Bounding an observable with 2-RDM conditions: one C–O π bond and two lone pairs of the molecule NNC=O

The molecule CH₄N₂O (SMILES NNC=O, with its heavy atoms numbered from the left). Bond lengths in Å: C–O 1.21. We keep 6 electrons in 5 localized RHF/6-31G orbitals, and freeze the other 26. Filled in the mean field: 1 = sp(O), 2 = π(C–O), 3 = p(N2). Empty: 4 = π*(C–O), 5 = outer sp(O). Outer orbitals lie beyond the valence shells.

H = Σ h_pq E_pq + ½ Σ (pq|rs)(E_pq E_rs − δ_qr E_ps), where E_pq = a_p†a_q + b_p†b_q, and a and b annihilate up and down electrons. Our bounds are for this finite model, defined by these rounded integrals, with h_pq = h_qp, (pq|rs) = (qp|rs) = (rs|pq) and all others zero. Repulsion integrals under 2 were replaced by their mean field. All energies are in millihartree.
h11 = −3280, h22 = −2796, h33 = −2080, h44 = −2122, h55 = −1405, h13 = −1, h15 = 479, h23 = −6, h24 = 344, h25 = 3, h34 = −115, h45 = −1
(11|11) = 873, (11|22) = 611, (11|33) = 221, (11|44) = 438, (11|55) = 714, (22|22) = 603, (22|33) = 270, (22|44) = 487, (22|55) = 522, (33|33) = 609, (33|44) = 378, (33|55) = 212, (44|44) = 525, (44|55) = 386, (55|55) = 628
(12|12) = 77, (13|13) = 3, (14|14) = 41, (15|15) = 155, (23|23) = 12, (24|24) = 136, (25|25) = 24, (34|34) = 71, (45|45) = 12
(11|15) = −223, (11|23) = −38, (11|24) = −194, (11|25) = −2, (11|34) = 63, (22|15) = −122, (22|23) = −14, (22|24) = −110, (22|34) = 70, (33|15) = −10, (33|24) = 56, (33|34) = −105, (44|15) = −70, (44|23) = 16, (44|24) = 20, (44|34) = 48, (55|15) = −157, (55|23) = −28, (55|24) = −147, (55|34) = 51
(12|13) = −13, (12|14) = −54, (12|25) = −9, (12|35) = 2, (12|45) = 14, (13|14) = 10, (13|45) = −2, (14|25) = 9, (14|45) = −9, (15|23) = 15, (15|24) = 74, (15|34) = −14, (23|24) = 35, (23|34) = 12, (24|34) = −2, (25|35) = −4, (25|45) = −14, (35|45) = 3

We want two-sided bounds on A = n1, the number of electrons in sp(O), in the lowest singlet. Which conditions matter for it? The variational 2-RDM (two-electron reduced density matrix) lower bound, or bootstrap, is a semidefinite program. Its unknowns are the one- and two-body moments (expectation values), and it minimizes ⟨H⟩ under conditions that the true state meets. The moments that it finds, the minimizer, need not be those of any state. They can be taken real, and averaged over spin rotations. We start with the sum rules ⟨N⟩ = 6, ⟨E_pq N⟩ = 6⟨E_pq⟩ and ⟨S²⟩ = 0, and with ⟨O†O⟩ ≥ 0 for every O that removes two electrons (the P condition), adds two (Q) or moves one (G). To bound A, we minimize ⟨A⟩ or ⟨−A⟩ instead, with the ceiling ⟨H⟩ ≤ −10041.57, which is just above the energy of CI in the configurations 22200, 20220, 22020, 11211, 21210, 02202, 02220, 21120, 12111, 10221, 00222 and 20202. We build several such CI states with the help of the exact eigenvector, and pick one with a small error. At each step we try further conditions, going on to larger ones, up to a limit, if none gains much. We shortlist them by their results, and from that list keep the cheapest that narrows the range at least nine tenths as much as the best. Tables also give the gain in the energy bound.

For orbital 1, say, α1 = a1†a1, β1 = b1†b1, α1′ = 1 − α1, n1 = E11, m1 = 2 − n1, S1 is its spin, and z1, s1 and d1 project on zero, single and double occupation. A configuration lists the number of electrons in each orbital. We compare with a trial state, here the lowest singlet eigenvector, at −10041.702. Its main configurations, with their weights rounded down, are 22200 96.9%, 20220 1.8%, 22020 0.29%, 11211 0.27%, 21210 0.25%, 02202 0.20%. Numbers are computed in floating point unless they are called proved. Proved bounds are rounded outwards. Unproved energies and gains can be off by 1 in their last digit, as we round them so that they add up. Working uses the printed numbers, an expectation value given without working uses the unrounded moments, and a 0 may be a small number rounded.

The trial state has ⟨A⟩ = 1.99220. Adding λA to H, made Hermitian, would change its energy by λ⟨A⟩ − ½χλ² to second order, with χ = 0.0089 per hartree. So actual states with a small extra energy g can shift ⟨A⟩ by about √(2χg). P, Q and G bound the energy by −10042.883, which is g = 1.313 below the ceiling, and that suggests a range of ±0.00483. Diagonalizing H + λA for all λ shows that actual singlet states within that g shift it by −0.00568 and +0.00405 at most.

Step 1. The range is 1.98621 to 1.99586, a width of 0.00965. We always look at the end that is further from the trial state's value. Here that is the lower end, the minimizer of ⟨A⟩. We show a few of the moments, rounded, in units of 10⁻⁵. We mostly pick ones that differ a lot from the trial state's, or that A or a test below depends on.
moment | meaning | trial state | minimizer
m1 | holes in sp(O) | 780 | 1379
n1 | electrons in sp(O) | 199220 | 198621
n5 | electrons in outer sp(O) | 725 | 1279
z1 | sp(O) empty | 240 | 492
m1n5 | holes in sp(O) times electrons in outer sp(O) | 1129 | 2151
E21² | a pair from sp(O) to π(C–O) | 557 | 1004
E51² | a pair from sp(O) to outer sp(O) | −9053 | −12506
Against the trial state, the minimizer changes the terms of H that move no electrons by +10.86. Among the others, it saves most on moving a pair from sp(O) to outer sp(O) (−5.35), then two electrons from sp(O) and π(C–O) to π*(C–O) and outer sp(O) (−3.47).
With K = n4 + n5 electrons excited, ⟨K(K − 1)⟩/⟨K⟩ would be 1 for double excitations alone. It is 0.97 in the trial state and 1.19 in the minimizer, whose excitations come in larger bunches.

To find the numbered tests, we scan thousands of simple inequalities at the minimizer, and pick a few that it breaks, favouring short ones with a large estimated gain.

Erdahl's T1 condition is ⟨O†O + OO†⟩ ≥ 0 for any sum O of products of three annihilators. The three-body terms cancel.
(1) This tests the amplitude for moving a pair from sp(O) to π(C–O) with the T1 operators u = a1b1a5 and v = a2b2a5, writing (u,v) for ⟨u†v + vu†⟩.
(u,u) = ⟨α1β1α5 + α1′β1′α5′⟩ = ⟨α5 + α1′β1′ − α1′α5 − β1′α5⟩ = 639 + 492 − 638 − 437 = 56
(v,v) = ⟨α2β2α5 + α2′β2′α5′⟩ = ⟨α5 + α2′β2′ − α2′α5 − β2′α5⟩ = 639 + 1997 − 170 − 213 = 2253
(u,v) = ⟨a2†b2†b1a1⟩ = 502
For O = 6u − v, (O,O) = 36(56) + 2253 − 12(502) = −1755, which is impossible. The trial state gives 115.

T2 is like T1, but for products of a creator followed by two annihilators.
(2) This tests the amplitude for moving two electrons from π(C–O) and π*(C–O) to sp(O) and outer sp(O) with the T2 operators u = b4†a1a5, v = b1†a1a2 and w = b5†a3a5.
(u,u) = ⟨α1β4′α5 + α1′β4α5′⟩ = ⟨α5 + α1′β4 − α1′α5 − β4α5⟩ = 639 + 349 − 638 − 342 = 8
(v,v) = ⟨α1β1′α2 + α1′β1α2′⟩ = ⟨β1′ − α1′β1′ + α1′α2′ − β1′α2′⟩ = 689 − 492 + 169 − 184 = 182
(w,w) = ⟨α3α5β5′ + α3′α5′β5⟩ = ⟨α5 − α3′α5 + α3′β5 − α5β5⟩ = 639 − 90 + 116 − 424 = 241
(u,v) = ⟨−a5†b1†b4a2⟩ = 179
(u,w) = ⟨−a1†b5†b4a3⟩ = −55
(v,w) = 0
For O = 4u − 3v + w, (O,O) = 16(8) + 9(182) + 241 − 24(179) + 8(−55) − 6(0) = −2729, which is impossible. The trial state gives 304.

(3) X = β1′ + α4 + α5 − α1′ − β5 takes integer values, so X(X − 1) ≥ 0.
⟨½X(X − 1)⟩ = ⟨α1′ + β5 − α1′β1′ − α1′α4 + β1′α4 − α1′α5 + β1′α5 + α1′β5 − β1′β5 + α4α5 − α4β5 − α5β5⟩ = 689 + 639 − 492 − 310 + 349 − 638 + 437 + 437 − 638 + 259 − 342 − 424 = −34, which is impossible. The trial state gives 6.4.

Braces limit O to some orbitals. Three sets in braces give the orbitals for each of O's three factors. Doublet or quartet limits O to that spin. We can ask that a few orbitals have a positive reduced density matrix, with only the electron numbers and spins that the other orbitals can complete. Its higher moments are new unknowns, shared with any other condition on those orbitals. The Brillouin conditions are ⟨[H, E_pq]⟩ = 0, which holds in any eigenstate.
A condition's cost is its number of Lagrange multipliers: one for an equation or inequality, and r(r + 1)/2 for each spin block with r rows, which makes 1000 for P, Q and G.
To search for good orbitals for a type of condition, we estimate the gains of many choices for the end that we look at, solve with up to three of the most promising, and list the best for that end. Other candidates may just take the orbitals of a numbered test. In all we solve with 11 conditions, and list 6.
condition | cost | energy gain | least ⟨A⟩ | greatest ⟨A⟩ | width
(2) with any coefficients | 6 | 0.361 | 1.98696 | 1.99547 | 0.00851
Brillouin conditions | 10 | 0.000 | 1.98622 | 1.99585 | 0.00963
quartet T2 on {1,4,5} | 45 | 0.487 | 1.98744 | 1.99530 | 0.00786
(1) for every choice of orbitals | 60 | 0.238 | 1.98651 | 1.99575 | 0.00924
T1 on {5}{1,4}{1,2,4,5} | 61 | 0.529 | 1.98767 | 1.99528 | 0.00761
density matrix of {1,4,5} | 91 | 0.633 | 1.98786 | 1.99497 | 0.00711
The Brillouin conditions close 0% of the energy gap, and under 1% of the range. We keep the density matrix of {1,4,5}.

Step 2. We look at the lower end, the minimizer of ⟨A⟩.
moment | meaning | trial state | minimizer
d5 | outer sp(O) doubly occupied | 212 | 345
m1 | holes in sp(O) | 780 | 1214
n1 | electrons in sp(O) | 199220 | 198786
S1·S3 | spin correlation of sp(O) and p(N2) | −1 | 34
E51² | a pair from sp(O) to outer sp(O) | −9053 | −11477

(4) This tests the amplitude for moving two electrons from sp(O) and π*(C–O) to π(C–O) and outer sp(O) with the T2 operators u = b5†a1a5, v = b4†a1a4 and w = b4†a2a5.
(u,u) = ⟨α1α5β5′ + α1′α5′β5⟩ = ⟨α5 − α1′α5 + α1′β5 − α5β5⟩ = 546 − 539 + 342 − 345 = 4
(v,v) = ⟨α1α4β4′ + α1′α4′β4⟩ = ⟨α4 − α1′α4 + α1′β4 − α4β4⟩ = 2645 − 244 + 261 − 2339 = 323
(w,w) = ⟨α2β4′α5 + α2′β4α5′⟩ = ⟨α5 + α2′β4 − α2′α5 − β4α5⟩ = 546 + 1951 − 119 − 198 = 2180
(u,v) = ⟨−a4†b5†b4a5⟩ = −21
(u,w) = ⟨−a2†b5†b4a1⟩ = 170
(v,w) = ⟨a2†a5†a4a1⟩ = −684
For O = 16u − 3v − 2w, (O,O) = 256(4) + 9(323) + 4(2180) − 96(−21) − 64(170) + 12(−684) = −4421, which is impossible. The trial state gives 3036.

(5) The spin of sp(O) can couple to p(N2) only while that holds one electron, and S1·S3 is −¾ in a singlet and ¼ in a triplet. So S1·S3 ≤ ¼ s3.
⟨¼ s3 − S1·S3⟩ = ¼(63) − 34 = −18.25, which is impossible. The trial state gives 12.8.

A triangle inequality says that the probabilities of an occupation pattern on three spin orbitals and of its opposite have a nonnegative sum. The stability condition is ⟨[O†, [H, O]]⟩ ≥ 0 for every combination O of the E_pq, which keeps N and S and so can't lower the energy.
We solve with 17 conditions, and list 10. From a long list like this one we also drop some at random, but never the best of all for that end.
condition | cost | energy gain | least ⟨A⟩ | greatest ⟨A⟩ | width
(4) with any coefficients | 6 | 0.090 | 1.98816 | 1.99484 | 0.00668
Brillouin conditions | 10 | 0.000 | 1.98786 | 1.99496 | 0.00710
density matrix of {1,3} | 15 | 0.007 | 1.98790 | 1.99497 | 0.00707
(5) for every choice of orbitals | 20 | 0.007 | 1.98790 | 1.99497 | 0.00707
T2 on {2,4}†{1,5}{2,4} | 172 | 0.276 | 1.98900 | 1.99447 | 0.00547
T2 on {4,5}†{1,2}{4,5} | 172 | 0.100 | 1.98819 | 1.99482 | 0.00663
T1 on {1,2}{1,5}{1,3,4,5} | 238 | 0.237 | 1.98880 | 1.99455 | 0.00575
all triangle inequalities | 240 | 0.000 | 1.98786 | 1.99497 | 0.00711
doublet T1 on {1,2}{1,2,5}{1,3,4,5} | 300 | 0.241 | 1.98884 | 1.99454 | 0.00570
stability condition | 325 | 0.000 | 1.98786 | 1.99497 | 0.00711
We keep T2 on {2,4}†{1,5}{2,4}.

Step 3. We look at the lower end, the minimizer of ⟨A⟩. The unit is now 10⁻⁴.
moment | meaning | trial state | minimizer
m1 | holes in sp(O) | 78 | 110
n1 | electrons in sp(O) | 19922 | 19890
z1 | sp(O) empty | 24 | 35
m1n5 | holes in sp(O) times electrons in outer sp(O) | 113 | 157
E51² | a pair from sp(O) to outer sp(O) | −905 | −1072

(6) This tests the amplitude for moving a pair from sp(O) to π(C–O) with the T2 operators u = b2†a1a5, v = b4†a1a5 and w = b1†a2a5.
(u,u) = ⟨α1β2′α5 + α1′β2α5′⟩ = ⟨α1′ − α1′β2′ − α1′α5 + β2′α5⟩ = 55 − 13 − 49 + 13 = 6
(v,v) = ⟨α1β4′α5 + α1′β4α5′⟩ = ⟨α5 + α1′β4 − α1′α5 − β4α5⟩ = 50 + 20 − 49 − 14 = 7
(w,w) = ⟨β1′α2α5 + β1α2′α5′⟩ = ⟨α2′ − β1′α2′ + β1′α5 − α2′α5⟩ = 221 − 13 + 30 − 9 = 229
(u,v) = ⟨b4†b2α1′ − b4†b2α5⟩ = −4 − (−3) = −1
(u,w) = ⟨−a2†b2†b1a1⟩ = −38
(v,w) = ⟨−a2†b4†b1a1⟩ = −11
For O = 6u + 2v + w, (O,O) = 36(6) + 4(7) + 229 + 24(−1) + 12(−38) + 4(−11) = −51, which is impossible. The trial state gives 12.9.

(7) W = 8 S1·S5 + 3 S1·S2 vanishes unless sp(O) has an unpaired electron. If only orbital 5 has one too, W ≥ −6, and if only 2 has, W ≥ −9/4. If both have, W is 11/4 in the quartet and −25/4 or ¾ in the doublets. So W ≥ −(25/4) s1.
⟨(25/4) s1 + 8 S1·S5 + 3 S1·S2⟩ = −2, which is impossible. The trial state gives 0.7.

We solve with 19 conditions, and list 10.
condition | cost | energy gain | least ⟨A⟩ | greatest ⟨A⟩ | width
(6) alone | 1 | 0.019 | 1.98920 | 1.99447 | 0.00527
(6) with any coefficients | 6 | 0.038 | 1.98921 | 1.99444 | 0.00523
Brillouin conditions | 10 | 0.006 | 1.98901 | 1.99445 | 0.00544
(7) for every choice of orbitals | 60 | 0.006 | 1.98902 | 1.99446 | 0.00544
T2 on {1,2,4}†{5}{1,2} | 99 | 0.042 | 1.98921 | 1.99443 | 0.00522
stability condition | 325 | 0.000 | 1.98900 | 1.99447 | 0.00547
density matrices of {1,2,3}, {1,2,4}, {1,2,5} and {2,3,4} | 364 | 0.069 | 1.98933 | 1.99431 | 0.00498
T2 on {1,2,4,5}†{5}{1,2,4} | 378 | 0.059 | 1.98933 | 1.99437 | 0.00504
density matrix of {1,2,4,5} | 475 | 0.194 | 1.99001 | 1.99392 | 0.00391
all of T1 | 875 | 0.097 | 1.98948 | 1.99423 | 0.00475
We keep the density matrix of {1,2,4,5}.

T2′ extends T2 by letting each of its two squares add its own single annihilators, on any of the same orbitals, to O.
For comparison, we add whole conditions to P, Q and G in place of ours.
condition | cost | energy gap | width | width with the Brillouin conditions too
all of T1 | 875 | 0.213 | 0.00503 | 0.00503
all of T2′ | 10455 | 0.006 | 0.00314 | 0.00313

For the conditions that we kept, the Lagrange multipliers write A and −A as constants plus terms with nonnegative expectation values (sum-of-squares certificates, too long to print). Rounding them and the trial state, checking in exact arithmetic and rounding the result outwards proves 1.99000 ≤ ⟨A⟩ ≤ 1.99392.